Matching powers in a factorization for a sech-type well on the line

(a) A particle on the line has H = −d²/dx² + V with V = −(25/4) sech²x + (71/4) sech⁴x − (73/4) sech⁶x + 6 sech⁸x − 4 sech¹⁰x (ħ²/2m = 1). E₀ is its lowest energy. Choose the factorization so as to cancel as much of V as possible. Does it give E₀ exactly?
(b) As in (a), with V = −9 sech²x + (81/4) sech⁴x − (81/4) sech⁶x + 6 sech⁸x − 4 sech¹⁰x.

Bounds are rounded outwards (lower ones down, upper ones up). Gaps and percentages come from the rounded numbers as printed.

(a) The ground state has no node, so work among even states. Put y = sech²x ∈ (0, 1], so that y′ = −2y tanh x, tanh²x = 1 − y and V = −25y/4 + 71y²/4 − 73y³/4 + 6y⁴ − 4y⁵.

For real W(x), integrating ‖ψ′ + Wψ‖² by parts gives H = A†A + U, with A = d/dx + W and U = V + W′ − W². As A†A ≥ 0, E₀ ≥ inf U, and a number lies under U if the difference can be written with no negative term. Take W = (k + by + ay²) tanh x, and cancel the coefficients in U of
  y⁵: a² − 4 = 0, take a = 2
  y⁴: −a² + 2ab + 6 = 4b + 2 = 0, so b = −1/2
  y³: −2ab + 2ak + b² + 5a − 73/4 = 4k − 6 = 0, so k = 3/2

With W = (3/2 − y/2 + 2y²) tanh x,
  W′ = 5y/2 − 19y²/2 + 10y³ and W² = 9/4 − 15y/4 + 31y²/4 − 33y³/4 + 6y⁴ − 4y⁵
  U = y²/2 − 9/4
  U + 9/4 = y²/2 ≥ 0
so E₀ ≥ −9/4 = −2.25, though not with equality, as U isn't constant.

It pays to cancel less. For W = (21/20 + 7y²/4) tanh x,
  W′ = 21y/20 − 7y² + 35y³/4 and W² = 441/400 − 441y/400 + 147y²/40 − 147y³/40 + 49y⁴/16 − 49y⁵/16
  U = −441/400 − 1639y/400 + 283y²/40 − 233y³/40 + 47y⁴/16 − 15y⁵/16
  U + 4959/2500 = (y − 3/5)²[(1 − y)[(15/16)(y − 7/15)² + 67/30] + 1/100] + 4y/125 ≥ 0
so E₀ ≥ −4959/2500 > −1.984.

Upper bound. The mean energy of any trial state is at least E₀. Take ψ = φ = (sech x)^(3/2), so that ψ′/φ = −(3/2) tanh x. Averaging over the normalized φ², ⟨yⁿ⁺¹⟩/⟨yⁿ⟩ = (2n + 3)/(2(n + 2)), so ⟨y⟩ = 3/4, ⟨y²⟩ = 5/8, ⟨y³⟩ = 35/64, ⟨y⁴⟩ = 63/128 and ⟨y⁵⟩ = 231/512. Then
  kinetic = ⟨9/4 − 9y/4⟩ = 9/4 − 27/16 = 9/16
  potential = ⟨−25y/4 + 71y²/4 − 73y³/4 + 6y⁴ − 4y⁵⟩ = −75/16 + 355/32 − 2555/256 + 189/64 − 231/128 = −621/256
and E₀ ≤ 9/16 − 621/256 = −477/256 < −1.863.

A more flexible state does better. Take ψ = (1 + y)φ with φ = sech x, so that ψ′/φ = (−1 − 3y) tanh x. Averaging over the normalized φ², ⟨yⁿ⁺¹⟩/⟨yⁿ⟩ = 2(n + 1)/(2n + 3), so ⟨y⟩ = 2/3, ⟨y²⟩ = 8/15, ⟨y³⟩ = 16/35, ⟨y⁴⟩ = 128/315, ⟨y⁵⟩ = 256/693, ⟨y⁶⟩ = 1024/3003 and ⟨y⁷⟩ = 2048/6435. Then
  norm = ⟨1 + 2y + y²⟩ = 1 + 4/3 + 8/15 = 43/15
  kinetic = ⟨1 + 5y + 3y² − 9y³⟩ = 1 + 10/3 + 8/5 − 144/35 = 191/105
  potential = ⟨−25y/4 + 21y²/4 + 11y³ − 51y⁴/4 − 41y⁵/4 − 2y⁶ − 4y⁷⟩ = −25/6 + 14/5 + 176/35 − 544/105 − 2624/693 − 2048/3003 − 8192/6435 = −218033/30030
and E₀ ≤ (191/105 − 218033/30030)/(43/15) < −1.898.

So −1.984 ≤ E₀ ≤ −1.898, a gap of 4.5% of the binding energy. Numerically (uncertified) E₀ ≈ −1.9126. On the same scale the lower bounds −2.250 and −1.984 miss it by 18% and 3.7%, and the upper bounds −1.863 and −1.898 by 2.6% and 0.76%.

(b) Put y = sech²x ∈ (0, 1], so that y′ = −2y tanh x, tanh²x = 1 − y and V = −9y + 81y²/4 − 81y³/4 + 6y⁴ − 4y⁵.

Take W = (k + by + ay²) tanh x, and cancel the coefficients in U of
  y⁵: a² − 4 = 0, take a = 2
  y⁴: −a² + 2ab + 6 = 4b + 2 = 0, so b = −1/2
  y³: −2ab + 2ak + b² + 5a − 81/4 = 4k − 8 = 0, so k = 2

With W = (2 − y/2 + 2y²) tanh x,
  W′ = 3y − 19y²/2 + 10y³ and W² = 4 − 6y + 41y²/4 − 41y³/4 + 6y⁴ − 4y⁵
  U = y²/2 − 4
  U + 4 = y²/2 ≥ 0
so E₀ ≥ −4, though not with equality, as U isn't constant.

It pays to cancel less. For W = (79y/25) tanh x,
  W′ = 237y²/25 − 158y/25 and W² = 6241y²/625 − 6241y³/625
  U = −383y/25 + 49361y²/2500 − 25661y³/2500 + 6y⁴ − 4y⁵
  U + 96/25 = (1 − y)[y(y − 3/5)²(14/5 + 4y) + (25461/2500)(y − 15610/25461)² + 1507/127305] ≥ 0
so E₀ ≥ −96/25 = −3.84.

Upper bound. Take ψ = φ = (sech x)^(5/2), so that ψ′/φ = −(5/2) tanh x. Averaging over the normalized φ², ⟨yⁿ⁺¹⟩/⟨yⁿ⟩ = (2n + 5)/(2(n + 3)), so ⟨y⟩ = 5/6, ⟨y²⟩ = 35/48, ⟨y³⟩ = 21/32, ⟨y⁴⟩ = 77/128 and ⟨y⁵⟩ = 143/256. Then
  kinetic = ⟨25/4 − 25y/4⟩ = 25/4 − 125/24 = 25/24
  potential = ⟨−9y + 81y²/4 − 81y³/4 + 6y⁴ − 4y⁵⟩ = −15/2 + 945/64 − 1701/128 + 231/64 − 143/64 = −595/128
and E₀ ≤ 25/24 − 595/128 = −1385/384 < −3.606.

A more flexible state does better. Take ψ = (1 + 2y)φ with φ = (sech x)^(3/2), so that ψ′/φ = (−3/2 − 7y) tanh x. Averaging over the normalized φ², ⟨yⁿ⁺¹⟩/⟨yⁿ⟩ = (2n + 3)/(2(n + 2)), so ⟨y⟩ = 3/4, ⟨y²⟩ = 5/8, ⟨y³⟩ = 35/64, ⟨y⁴⟩ = 63/128, ⟨y⁵⟩ = 231/512, ⟨y⁶⟩ = 429/1024 and ⟨y⁷⟩ = 6435/16384. Then
  norm = ⟨1 + 4y + 4y²⟩ = 1 + 3 + 5/2 = 13/2
  kinetic = ⟨9/4 + 75y/4 + 28y² − 49y³⟩ = 9/4 + 225/16 + 35/2 − 1715/64 = 449/64
  potential = ⟨−9y − 63y²/4 + 99y³/4 + 6y⁴ − 61y⁵ + 8y⁶ − 16y⁷⟩ = −27/4 − 315/32 + 3465/256 + 189/64 − 14091/512 + 429/128 − 6435/1024 = −31293/1024
and E₀ ≤ (449/64 − 31293/1024)/(13/2) = −24109/6656 < −3.622.

So −3.840 ≤ E₀ ≤ −3.622, a gap of 6.5% of the zero-point energy (3.37). Numerically (uncertified) E₀ ≈ −3.6348. On the same scale the lower bounds −4.000 and −3.840 miss it by 11% and 6.1%, and the upper bounds −3.606 and −3.622 by 0.85% and 0.38%.